Tsirelson's bound for a Bell operator with 6 + 4 observables

Hermitian operators Aᵢ on one system and Bⱼ on another all square to 1. Let E₀ be the least mean of H over all such operators and all states. Does the bound for numbers ±1 still hold?
  (a) H = A₁(B₁ + B₂ + B₃ + B₄) + A₂(B₁ + B₂ − B₃ + B₄) + A₃(2B₁ + B₂ − B₄) + A₄(2B₁ − 2B₂ − 2B₄) + A₅(B₁ − 2B₃) + A₆(B₂ + B₃ − B₄)
  (b) H = A₁(B₁ + 2B₂ + B₃ + B₄) + A₂(2B₁ + 3B₂ − B₃ + 3B₄) + A₃(B₁ + 2B₂ + 3B₄) + A₄(3B₁ − 2B₂ + 3B₄) + A₅(3B₁ + 3B₃) + A₆(B₂ − 2B₃ + 2B₄)
  (c) H = A₁(2B₁ + B₂ + B₃ + B₄) + A₂(B₁ + 2B₂ − 2B₃ + B₄) + A₃(B₁ + 2B₂ − B₄) + A₄(2B₁ − B₂ + 2B₄) + A₅(2B₁ + 2B₃) + A₆(B₂ − 2B₃ − B₄)

Bounds are rounded outwards (lower ones down, upper ones up). Percentages come from the rounded numbers as printed.

(a) Write H = Σ AᵢCᵢ. With numbers ±1, the best A's give −Σ|Cᵢ|, and B₁ = 1 loses nothing. The signs of the B's give Σ|Cᵢ| = 12 for ++++, 12 for +++−, 14 for ++−+, 12 for ++−−, 6 for +−++, 12 for +−+−, 10 for +−−+, 14 for +−−−. So classically H ≥ −14.

For operators, with braces for anticommutators,
  C₁² = 4 + {B₁, B₂} + {B₁, B₃} + {B₁, B₄} + {B₂, B₃} + {B₂, B₄} + {B₃, B₄}
  C₂² = 4 + {B₁, B₂} − {B₁, B₃} + {B₁, B₄} − {B₂, B₃} + {B₂, B₄} − {B₃, B₄}
  C₃² = 6 + 2{B₁, B₂} − 2{B₁, B₄} − {B₂, B₄}
  C₄² = 12 − 4{B₁, B₂} − 4{B₁, B₄} + 4{B₂, B₄}
  C₅² = 5 − 2{B₁, B₃}
  C₆² = 3 + {B₂, B₃} − {B₂, B₄} − {B₃, B₄}
Weights are chosen roughly in proportion to 1/√⟨Cᵢ²⟩ at a numerical minimum of ⟨H⟩. The anticommutators cancel or fit into squares: W = 4C₁² + 4C₂² + 3C₃² + 2C₄² + 3C₅² + 6C₆² = 107 + 6{B₁, B₂} − 6{B₁, B₃} − 6{B₁, B₄} + 6{B₂, B₃} + 7{B₂, B₄} − 6{B₃, B₄} = 133 − [6(B₁ − B₂ + B₃ + B₄)² + (B₂ − B₄)²] ≤ 133. As ⟨AᵢCᵢ⟩² ≤ ⟨Cᵢ²⟩, Cauchy–Schwarz gives ⟨H⟩² ≤ (1/4 + 1/4 + 1/3 + 1/2 + 1/3 + 1/6)·133 = 1463/6, and E₀ ≥ −15.6152.

In a singlet, spin components along unit vectors a and b have the mean product −a·b, so an Aᵢ along Cᵢ gives minus its length. With Pauli matrices Z and X, take B₁ = Z, B₂ = −(1/2)Z − (√3/2)X, B₃ = −Z, B₄ = −(1/2)Z − (√3/2)X. Then
  C₁ = −Z − √3 X, of length 2
  C₂ = Z − √3 X, of length 2
  C₃ = 2Z, of length 2
  C₄ = 4Z + 2√3 X, of length 2√7
  C₅ = 3Z, of length 3
  C₆ = −Z, of length 1
and ⟨H⟩ = −10 − 2√7 ≤ −15.2915, which breaks the classical bound.

Hence −15.6152 ≤ E₀ ≤ −15.2915, a gap of 25% of the trial state's violation of the classical bound (15.2915 − 14 = 1.2915).

(b) The signs of the B's give Σ|Cᵢ| = 29 for ++++, 15 for +++−, 27 for ++−+, 7 for ++−−, 19 for +−++, 23 for +−+−, 17 for +−−+, 13 for +−−−. So classically H ≥ −29.

For operators,
  C₁² = 7 + 2{B₁, B₂} + {B₁, B₃} + {B₁, B₄} + 2{B₂, B₃} + 2{B₂, B₄} + {B₃, B₄}
  C₂² = 23 + 6{B₁, B₂} − 2{B₁, B₃} + 6{B₁, B₄} − 3{B₂, B₃} + 9{B₂, B₄} − 3{B₃, B₄}
  C₃² = 14 + 2{B₁, B₂} + 3{B₁, B₄} + 6{B₂, B₄}
  C₄² = 22 − 6{B₁, B₂} + 9{B₁, B₄} − 6{B₂, B₄}
  C₅² = 18 + 9{B₁, B₃}
  C₆² = 9 − 2{B₂, B₃} + 2{B₂, B₄} − 4{B₃, B₄}
Then W = 4C₁² + 2C₂² + 3C₃² + 4C₄² + 3C₅² + 4C₆² = 294 + 2{B₁, B₂} + 27{B₁, B₃} + 61{B₁, B₄} − 6{B₂, B₃} + 28{B₂, B₄} − 18{B₃, B₄} = 489 − [(3/4)(−9B₁ + 2B₂ + 4B₃ + 6B₄)² + (1/148)(37B₁ + 46B₂ − 82B₄)² + (2/8695)(235B₂ − 213B₄)² + (31/235)B₄²] ≤ 489. So ⟨H⟩² ≤ (1/4 + 1/2 + 1/3 + 1/4 + 1/3 + 1/4)·489 = 3749/4, and E₀ ≥ −√3749/2 ≥ −30.6146.

Take B₁ = Z, B₂ = (4/5)Z + (3/5)X, B₃ = (5/13)Z − (12/13)X, B₄ = (12/13)Z + (5/13)X. Then
  C₁ = (254/65)Z + (43/65)X, of length √66365/65
  C₂ = (441/65)Z + (252/65)X, of length 63√65/65
  C₃ = (349/65)Z + (153/65)X, of length √145210/65
  C₄ = (271/65)Z − (3/65)X, of length √2938/13
  C₅ = (54/13)Z − (36/13)X, of length 18√13/13
  C₆ = (122/65)Z + (209/65)X, of length √58565/65
and ⟨H⟩ ≤ −30.5249, which breaks the classical bound.

Hence −30.6146 ≤ E₀ ≤ −30.5249, a gap of 5.9% of the trial state's violation of the classical bound (30.5249 − 29 = 1.5249).

(c) The signs of the B's give Σ|Cᵢ| = 18 for ++++, 12 for +++−, 16 for ++−+, 14 for ++−−, 20 for +−++, 12 for +−+−, 10 for +−−+, 4 for +−−−. So classically H ≥ −20.

For operators,
  C₁² = 7 + 2{B₁, B₂} + 2{B₁, B₃} + 2{B₁, B₄} + {B₂, B₃} + {B₂, B₄} + {B₃, B₄}
  C₂² = 10 + 2{B₁, B₂} − 2{B₁, B₃} + {B₁, B₄} − 4{B₂, B₃} + 2{B₂, B₄} − 2{B₃, B₄}
  C₃² = 6 + 2{B₁, B₂} − {B₁, B₄} − 2{B₂, B₄}
  C₄² = 9 − 2{B₁, B₂} + 4{B₁, B₄} − 2{B₂, B₄}
  C₅² = 8 + 4{B₁, B₃}
  C₆² = 6 − 2{B₂, B₃} − {B₂, B₄} + 2{B₃, B₄}
Then W = 4C₁² + 5C₂² + 6C₃² + 4C₄² + 4C₅² + 4C₆² = 206 + 22{B₁, B₂} + 14{B₁, B₃} + 23{B₁, B₄} − 24{B₂, B₃} − 10{B₂, B₄} + 2{B₃, B₄} = 316 − [(1/25)(−22B₁ + 25B₂ + 24B₃ + 10B₄)² + (1/575)(−71B₁ − 58B₃ + 115B₄)² + (1/4025)(−8B₁ + 21B₃)² + (6/7)B₁²] ≤ 316. So ⟨H⟩² ≤ (1/4 + 1/5 + 1/6 + 1/4 + 1/4 + 1/4)·316 = 6478/15, and E₀ ≥ −20.7815.

Take B₁ = Z, B₂ = X, B₃ = (3/5)Z − (4/5)X, B₄ = (4/5)Z − (3/5)X. Then
  C₁ = (17/5)Z − (2/5)X, of length √293/5
  C₂ = (3/5)Z + 3X, of length 3√26/5
  C₃ = (1/5)Z + (13/5)X, of length √170/5
  C₄ = (18/5)Z − (11/5)X, of length √445/5
  C₅ = (16/5)Z − (8/5)X, of length 8√5/5
  C₆ = −2Z + (16/5)X, of length 2√89/5
and ⟨H⟩ ≤ −20.6608, which breaks the classical bound.

Hence −20.7815 ≤ E₀ ≤ −20.6608, a gap of 18% of the trial state's violation of the classical bound (20.6608 − 20 = 0.6608).